Energy bounds for the spin-1 Heisenberg chain with copper-mean bonds

An infinite chain has spins Sₙ of length 1 (ħ = 1). A bond of type A adds −2 Sₙ·Sₙ₊₁ to H, and one of type B adds Sₙ·Sₙ₊₁. The letters are those of the infinite word that A → ABB, B → A generates. Bound the ground-state energy per site, e.

Bounds are rounded outwards (lower ones down, upper ones up). Gaps come from the printed bounds.

The word begins ABBAAABBABBABBAAABBAAABB. The letter counts transform by [[1, 1], [2, 0]], with leading eigenvalue 2, so A and B have frequencies 1/2 and 1/2. Counting longer words in the substituted ones gives theirs likewise. Share each term equally among the windows of three spins that hold it. H is the sum of the windows' operators, so e is at least the mean of their lowest levels.

bonds | frequency | operator | lowest level
AA | 1/4 | −S₁·S₂ − S₂·S₃ | −2
AB | 1/4 | −S₁·S₂ + 0.5 S₂·S₃ | −1.79244
BA | 1/4 | 0.5 S₁·S₂ − S₂·S₃ | −1.79244
BB | 1/4 | 0.5 S₁·S₂ + 0.5 S₂·S₃ | −1.5

So e ≥ −1.7713.

On four spins equal shares give −1.7340. Shares may depend on the word, if they still add up along the chain. These optimized and rounded ones do better:

bonds | frequency | operator | lowest level
AAA | 1/8 | −0.5 S₁·S₂ − S₂·S₃ − 0.5 S₃·S₄ | −2
AAB | 1/8 | −0.5 S₁·S₂ − 0.5 S₂·S₃ | −1
ABB | 1/4 | −S₁·S₂ + 0.6 S₂·S₃ + 0.4 S₃·S₄ | −2.39804
BAA | 1/8 | −0.5 S₂·S₃ − 0.5 S₃·S₄ | −1
BAB | 1/8 | 0 | 0
BBA | 1/4 | 0.4 S₁·S₂ + 0.6 S₂·S₃ − S₃·S₄ | −2.39804

So e ≥ −1.6991.

On five spins equal shares give −1.7113. These optimized and rounded ones do better:

bonds | frequency | operator | lowest level
AAAB | 1/8 | 0 | 0
AABB | 1/8 | −S₁·S₂ − 1.2 S₂·S₃ + 0.2 S₃·S₄ + 0.1 S₄·S₅ | −2.59273
ABBA | 1/4 | −0.8 S₁·S₂ + 0.7 S₂·S₃ + 0.7 S₃·S₄ − 0.8 S₄·S₅ | −3.51023
BAAA | 1/8 | 0 | 0
BABB | 1/8 | −0.2 S₂·S₃ + 0.2 S₃·S₄ + 0.1 S₄·S₅ | −0.62713
BBAA | 1/8 | 0.1 S₁·S₂ + 0.2 S₂·S₃ − 1.2 S₃·S₄ − S₄·S₅ | −2.59273
BBAB | 1/8 | 0.1 S₁·S₂ + 0.2 S₂·S₃ − 0.2 S₃·S₄ | −0.62713

So e ≥ −1.6826.

From above, cut the chain into blocks in symmetrized ground states, so that cut bonds average to zero. For example, open blocks have ground energies −2.000 for A, −2.000 for B, −6.000 for AAA, −5.507 for AAB, −4.827 for ABB and −5.292 for BAB. Optimized cuts give e ≤ −0.999 for blocks of up to 2 spins, −1.351 for 4, −1.451 for 6, −1.505 for 8 and −1.540 for 10. With up to six, the main blocks are BAAAB (37% of the spins), AAA (25%) and ABBAB (19%). After 10 substitutions A and B become blocks of 1365 and 683 spins that tile the chain with the frequencies of A and B. On them, matrix-product states of bond dimension 16 have energies of at most −2262.79 and −1131.63, so the mean energy over the mean length gives e ≤ −1.6574.

In the optimized lower bounds below, each window may pass to the next any operator on their common spins, which can beat the shares printed above. A gap is the distance to −1.6574, as a fraction of |e| ≈ 1.6574.

spins | words | equal shares | gap | optimized | gap | time
3 | 4 | −1.7713 | 6.9% | −1.7713 | 6.9% | 0.2 s
4 | 6 | −1.7340 | 4.6% | −1.693 | 2.1% | 0.6 s
5 | 7 | −1.7113 | 3.3% | −1.671 | 0.82% | 1 s
6 | 8 | −1.701 | 2.6% | −1.6656 | 0.49% | 5 s

Hence −1.6656 ≤ e ≤ −1.6574. The lower bound comes from the optimized windows of six spins in this table, by a separate certificate that is not printed.